Weighted clusters for the spin-1/2 Heisenberg model on the frustrated bilayer square lattice, J = (1, 1, 1)

Spins 1/2 sit on the infinite frustrated bilayer square lattice. Its 2D cell has two sites (A1, A2), and A1(1,0) is A1 shifted by (1,0) cells. Each cell's nine bonds form three symmetry classes:
class 1, J₁ = 1: A1–A1(1,0), A1–A1(0,1), A2–A2(1,0), A2–A2(0,1) (in a layer, making separate nets)
class 2, J₂ = 1: A1–A2 (rungs, making dimers)
class 3, J₃ = 1: A1–A2(1,0), A1–A2(−1,0), A1–A2(0,1), A1–A2(0,−1) (diagonals between the layers, making separate nets)
H = Σ J Sᵢ·Sⱼ counts each bond once, with ħ = 1. Bound the ground-state energy per site, e.

Bounds are rounded outwards (lower ones down, upper ones up), and a tiny safety margin can shift even round values. Gaps and percentages come from the printed numbers.

Let c₁, c₂, c₃ be the means of ⟨S·S⟩ over each class. Then e = 2c₁ + 0.5 c₂ + 2c₃. Adding angular momenta shows 4c₁ + 4c₃ ≥ −5/2 on an eight-arm star and c₁ + c₂ + c₃ ≥ −3/4 on a triangle (A1, A2, A2(1,0)). Multiplying by 0.375 and 0.5 and summing gives e ≥ −1.3125.

Any state bounds e from above. These repeat a unit along the given cell vectors, perhaps with commuting or disjoint gates on top, so that interval arithmetic can evaluate them on the infinite lattice.
optimized unit | repeated by | e ≤
four unentangled spins | (1,1) (1,−1) | −0.875 + 10⁻⁶
four spins with 18 commuting gates exp(−iθSᶻSᶻ), one a bond, in local axes | (1,1) (1,−1) | −1.0074
one 16-site cluster | (2,2) (2,−2) | −0.9691
one 16-site cluster joined by four 4-site gates | (2,2) (2,−2) | −1.0099

For Anderson's cluster bound, spread one cell's total couplings, 4 for c₁, 1 for c₂ and 4 for c₃, over the matching terms in a cluster, to make an operator W. Averaged over its symmetry copies, ⟨W⟩ = 2e in the ground state, so e ≥ λ/2 for its lowest eigenvalue λ. The weights can be tuned, and other terms added with weights that cancel over equivalent places, since neither changes that average. These are six of 50 clusters tried with tuned weights, each the best trade-off of bound and simplicity in its size range, except III, picked as a weaker contrast:
I, a triangle with two of its 13 neighbours: A1, A2, A2(1,0), A2(0,1), A2(0,−1)
II, a triangle with five of its 13 neighbours: A1, A2, A2(1,0), A2(0,1), A2(0,−1), A1(0,1), A1(0,−1), A1(−1,0)
III, a class-1 square with four of its 20 neighbours: A1, A1(1,0), A1(1,1), A1(0,1), A2, A2(1,0), A2(0,1), A2(1,1)
IV, a class-2 bond with its eight neighbours: A1, A2, A1(1,0), A1(−1,0), A1(0,1), A1(0,−1), A2(1,0), A2(−1,0), A2(0,1), A2(0,−1)
V, A1 with eight of its nine neighbours and four further sites: A1, A1(1,0), A1(−1,0), A1(0,1), A1(0,−1), A2(1,0), A2(−1,0), A2(0,1), A2(0,−1), A1(1,1), A1(1,−1), A1(−1,1), A1(−1,−1)
VI, a tetrahedron with its twelve neighbours: A1, A2, A1(1,0), A2(1,0), A1(−1,0), A2(−1,0), A1(2,0), A2(2,0), A1(0,1), A1(0,−1), A2(0,1), A2(0,−1), A1(1,1), A1(1,−1), A2(1,1), A2(1,−1)

The table has certified lower bounds on e, with the number of free weights in brackets. The gap is from a row's best bound to the best trial state's energy, relative to that energy's magnitude, 1.0099.
cluster | sites | bonds by class | equal weights | tuned weights | added pair terms | added four-site terms | gap | seconds
I | 5 | 3+1+3 | −1.5417 | −1.5417 (2) | none free | −1.5417 (3) | 53% | <0.1
II | 8 | 6+3+6 | −1.2084 | −1.2084 (3) | −1.2084 (4) | −1.2084 (14) | 20% | 0.3
III | 8 | 8+4+8 | −1.3751 | none free | none free | none free | 36% | 0.1
IV | 10 | 8+5+8 | −1.1251 | −1.1251 (1) | none free | none free | 11% | 0.5
V | 13 | 12+4+12 | −1.2432 | −1.1251 (2) | −1.1251 (6) | −1.1251 (42) | 11% | 1
VI | 16 | 18+8+18 | −1.1803 | −1.1251 (8) | −1.1251 (14) | not run | 11% | 8

Number the sites of IV from 1 to 10. Equal weights put 0.5 for c₁ on 1–3, 1–4, 1–5, 1–6, 2–7, 2–8, 2–9, 2–10; 0.2 for c₂ on 1–2, 3–7, 4–8, 5–9, 6–10; 0.5 for c₃ on 1–7, 1–8, 1–9, 1–10, 2–3, 2–4, 2–5, 2–6. For total Sᶻ = 1, 2, 3, 4, 5, W's lowest levels are −2.2500, −2.2500, −2.2500, −0.2500, 2.2500, and no other sector goes below the least of them. Interval Cholesky factorization proves W ≥ −2.2501, so e ≥ −1.1251.

So −1.1251 ≤ e ≤ −1.0099, which is 0.1349 to 0.2501 below the unentangled state's −0.875. Diagonalizing 20 sites with periods (3,−1) (1,3) gives an uncertified −1.1029.
uncertified mean | optimum of cluster IV | best trial state | difference × coefficient in e
c₁ | −0.3125 | −0.2837 | 0.0576
c₂ | 0.2500 | 0.2500 | 0.0000
c₃ | −0.3125 | −0.2837 | 0.0576
The last column adds up to 0.1152, which is cluster IV's gap.

Retuning cluster IV, without added terms, at other values of J₂ gives these bounds, beside its uncertified means:
J₂ | e ≥ | c₁ | c₂ | c₃
0.25 | −1.2188 | −0.31 | 0.25 | −0.31
0.5 | −1.1876 | −0.31 | 0.25 | −0.31
0.75 | −1.1563 | −0.31 | 0.25 | −0.31
1.25 | −1.0938 | −0.31 | 0.25 | −0.31
1.5 | −1.0626 | −0.31 | 0.25 | −0.31
2 | −1.0001 | −0.31 | 0.25 | −0.31
Used as a trial state at another J₂, the original ground state has energy e + (0.5 c₂)(J₂ − 1), which can't be below that row's bound. Since e ≤ −1.0099, J₂ = 2 gives c₂ ≥ (−1.0001 + 1.0099)/0.5 ≥ 0.019.